Making a bootstrap see the offset charge of a Cooper-pair box with Josephson energy −3 cos φ − 0.5 cos 4φ

An island has H = 4(n − g)² + V in units of e²/2C, with V = −3 cos φ − 0.5 cos 4φ and offset charge g = 0.2. The phase has period 2π, and n = −i d/dφ counts Cooper pairs, with no cut-off. Bound the ground energy E₀.

Bounds, including those on ε and the shift, are rounded outwards (lower ones down, upper ones up). Gaps and percentages come from the printed numbers.

The charging energy is 4n² − 1.6n + 0.16. With u = exp(iφ), n − g has the same commutators as n, so squares alone can't prove more than the ground energy at g = 0. But charges are integers, which makes P = n(n − 1) nonnegative.

The bound that ignores the offset is min ε, where ε is the local energy of any exp F at g = 0. Take
  F = 0.49 cos φ + 0.01 cos 4φ
  ∂F = −0.49 sin φ − 0.04 sin 4φ
  ε = −0.4834 − 1.04 cos φ + 0.4802 cos 2φ − 0.0784 cos 3φ + 0.14 cos 4φ + 0.0784 cos 5φ + 0.0032 cos 8φ
A sum of squares proves ε ≥ −1.37, so E₀ ≥ −1.37. On the charge states −1, 0, 1, 2,
  H = [5.76, −1.5, 0, 0; −1.5, 0.16, −1.5, 0; 0, −1.5, 2.56, −1.5; 0, 0, −1.5, 12.96],
and the vector (0.23, 1, 0.46, 0.05) gives E₀ ≤ −0.8683.

Level L imposes ⟨O†O⟩ ≥ 0 on products of up to L of V's exponentials, or up to L − 1 and one charge, and ⟨O†PO⟩ ≥ 0 on products of up to L − 1. The duals are checked exactly. The gap is the distance to the best upper bound, relative to the shift E₀(g) − E₀(0) ≈ 0.0636.

L | free moments | lower bound without P | with P | gap | seconds
1 | 10 | −1.333 | −1.333 | 7.2 | 0.02
2 | 32 | −0.940 | −0.887 | 0.17 | 0.06
3 | 56 | −0.9395123 | −0.8759127 | 2.7×10⁻⁵ | 0.3
4 | 80 | −0.939512295 | −0.875910999 | 1.6×10⁻⁸ | 0.8

A trial state with |n| ≤ 30 gives E₀ ≤ −0.875910998. At g = 0, the last bound without P and a similar trial state put E₀(0) in [−0.939512295, −0.939512294], so the shift lies in [0.063601295, 0.063601297]. At level 2 the heaviest term with P is about 1.1 O†PO, with O ≈ 1 − 0.1u − 0.2u⁻¹, rounded to tenths and without any smaller terms.

kept at level 3 (selected cases) | lower bound | part of the full gain
no P | −0.93952 | 0%
only ⟨P⟩ ≥ 0 | −0.93952 | 0%
⟨O†PO⟩ with up to one exponential | −0.88686 | 82.8%
everything | −0.87592 | 100%

The last optimum without P has ⟨n⟩ = g and ⟨n(n − 1)⟩ = 0.0092, so ⟨P⟩ ≥ 0 by itself doesn't exclude it.

As the offset varies:

g | E₀, from level 3 and a trial state
0.1 | [−0.9225005, −0.9224993]
0.3 | [−0.8135980, −0.8135959]
0.4 | [−0.7585418, −0.7585400]
0.5 | [−0.7362116, −0.7362104]